Two-sided bounds on the π ionization energies of phenalenone

Phenalenone, C₁₃H₈O, has the SMILES O=C1C=Cc2cccc3cccc1c23, whose order numbers its heavy atoms. It is held planar, with these (y, z) in Å: O1 (−0.09, 3.64), C2 (0.35, 2.49), C3 (1.79, 2.21), C4 (2.28, 0.94), C5 (1.41, −0.22), C6 (1.91, −1.51), C7 (1.04, −2.63), C8 (−0.33, −2.45), C9 (−0.89, −1.14), C10 (−2.29, −0.92), C11 (−2.80, 0.37), C12 (−1.93, 1.48), C13 (−0.55, 1.30), C14 (−0.01, −0.02). Hydrogens lie on the outer bisectors, with C–H = 1.09 Å. Ĥ is the Coulomb Hamiltonian of 8 of its 14 valence π electrons (86 electrons in all are frozen) in 8 orbitals: π₄² π₅² π₆² π₇² of Hartree–Fock (RHF) in 6-31G, and the lowest 4 of the 7 virtual π combinations closest to the STO-3G space. Its rounded integrals define a finite-basis problem, not the continuum one. Energies are in eV, with totals counted from E(RHF) = −571.614 Eh. The Fock levels are π₄ −11.49 (21% on C8), π₅ −9.80 (21% on C3), π₆ −9.18 (21% on C9), π₇ −7.98, π₈ 2.36, π₉ 5.31 (24% on C14), π₁₀ 6.03 (20% on C10) and π₁₁ 6.41. Percentages are uncertified weights of orbitals on atoms and, below, of vectors in excitations i → a of the RHF determinant (only the largest are listed).

ψ is the lowest of 1764 ¹A′ states (in Cs). Bound the vertical ionization energies I₁ ≤ I₂ ≤ …, counted within each symmetry, to ²A″ states of C₁₃H₈O⁺ in the same orbitals, with trial spaces of up to n + 1 holes and n particles (1h, 2h1p, …) and sharp floors under higher levels. Bounds are rounded outwards. Widths are taken from the printed bounds; other table entries, intermediate steps and diagnostics use unrounded values.

As exceptions, the intervals for I + ε and comparisons between bounds come from the printed numbers. In the tables, the Ritz value θ₁ is an upper bound, and so is rounded up.

A converged Temple bound fixes ψ's energy at −1.4812. Counted from there, Ritz values θ_j are upper bounds on I_j. Let W be the Gram matrix of their residuals, with W₁₁ = σ₁². Let β_m be level m + 1, rounded down after an untimed diagonalization and proved by a Cholesky factorization, so that I_(m+1) ≥ β_m. If θ_m < β_m, the eigenvalues of the m×m matrix θ_j δ_jk − W_jk/√((β_m − θ_j)(β_m − θ_k)) are lower bounds on I₁ to I_m (Lehmann; Temple for m = 1).

²A″ has 2352 states, beginning with 91% π₇ hole, 90% π₆ hole, 88% π₅ hole and 74% π₄ hole, and β₁ = 9.29, β₂ = 9.72 and β₃ = 10.98. The bare π₇ hole has θ = 7.979 + 1.481, and 24% of its variance is from 2h1p terms; its largest part is 10% π₆² π₇ → π₉². At 3h2p, θ₁ = 8.087, θ₂ = 9.358, W₁₁ = 2.353, W₂₂ = 2.024 and |W₁₂| = 0.08018. Temple gives I₁ ≥ 8.087 − 2.353/(9.29 − 8.087) ≈ 6.13. For m = 2 the diagonal is 8.087 − 2.353/1.633 = 6.65 and 9.358 − 2.024/0.362 = 3.77, and the coupling 0.08018/√(1.633×0.362) = 0.104, so I₁ ≥ 3.76 and I₂ ≥ 6.64.
space | size | ms | θ₁ | σ₁ | I₁ ≥ (m = 1) | I₁ ≥ (m = 2) | I₁ ≥ (m = 3) | I₂ without β₁ | I₃ without β₂
1h | 4 | 20 | 9.47 | 5.05 | – | – | – | ≤ 10.66 | ≤ 11.28
2h1p | 68 | 21 | 8.97 | 4.29 | −46.97 | – | −116 | [−20.74, 10.37] | [−0.17, 10.83]
3h2p | 412 | 35 | 8.09 | 1.53 | 6.13 | 3.76 | 7.21 | [7.68, 9.36] | [8.11, 9.82]
4h3p | 1176 | 320 | 8.04 | 0.980 | 7.27 | 6.25 | 7.71 | [8.59, 9.33] | [8.69, 9.77]
5h4p | 1940 | 1600 | 8.013 | 0.215 | 7.976 | 7.985 | 7.997 | [9.271, 9.292] | [9.687, 9.727]
6h5p | 2284 | 2000 | 8.0120 | 0.0950 | 8.0048 | 8.0066 | 8.0088 | [9.2828, 9.2911] | [9.712, 9.726]
At 4h3p, m = 3 is 2.3 times as tight as Temple. At 4h3p, m = 2 is 2.3 times looser than Temple.

The best bounds, including those from β, compare with Koopmans' theorem (ε is the Fock level, as rounded) as follows, for the distinct tabulated levels enclosed to within 2 eV:
state | largest part | I | width/I | Koopmans' −ε | I + ε
1 ²A″ | 91% π₇ hole | [8.0088, 8.0120] | 0.040% | 7.98 | [0.0288, 0.0320]
2 ²A″ | 90% π₆ hole | [9.29, 9.2911] | 0.012% | 9.18 | [0.1100, 0.1111]
3 ²A″ | 88% π₅ hole | [9.72, 9.726] | 0.062% | 9.80 | [−0.080, −0.074]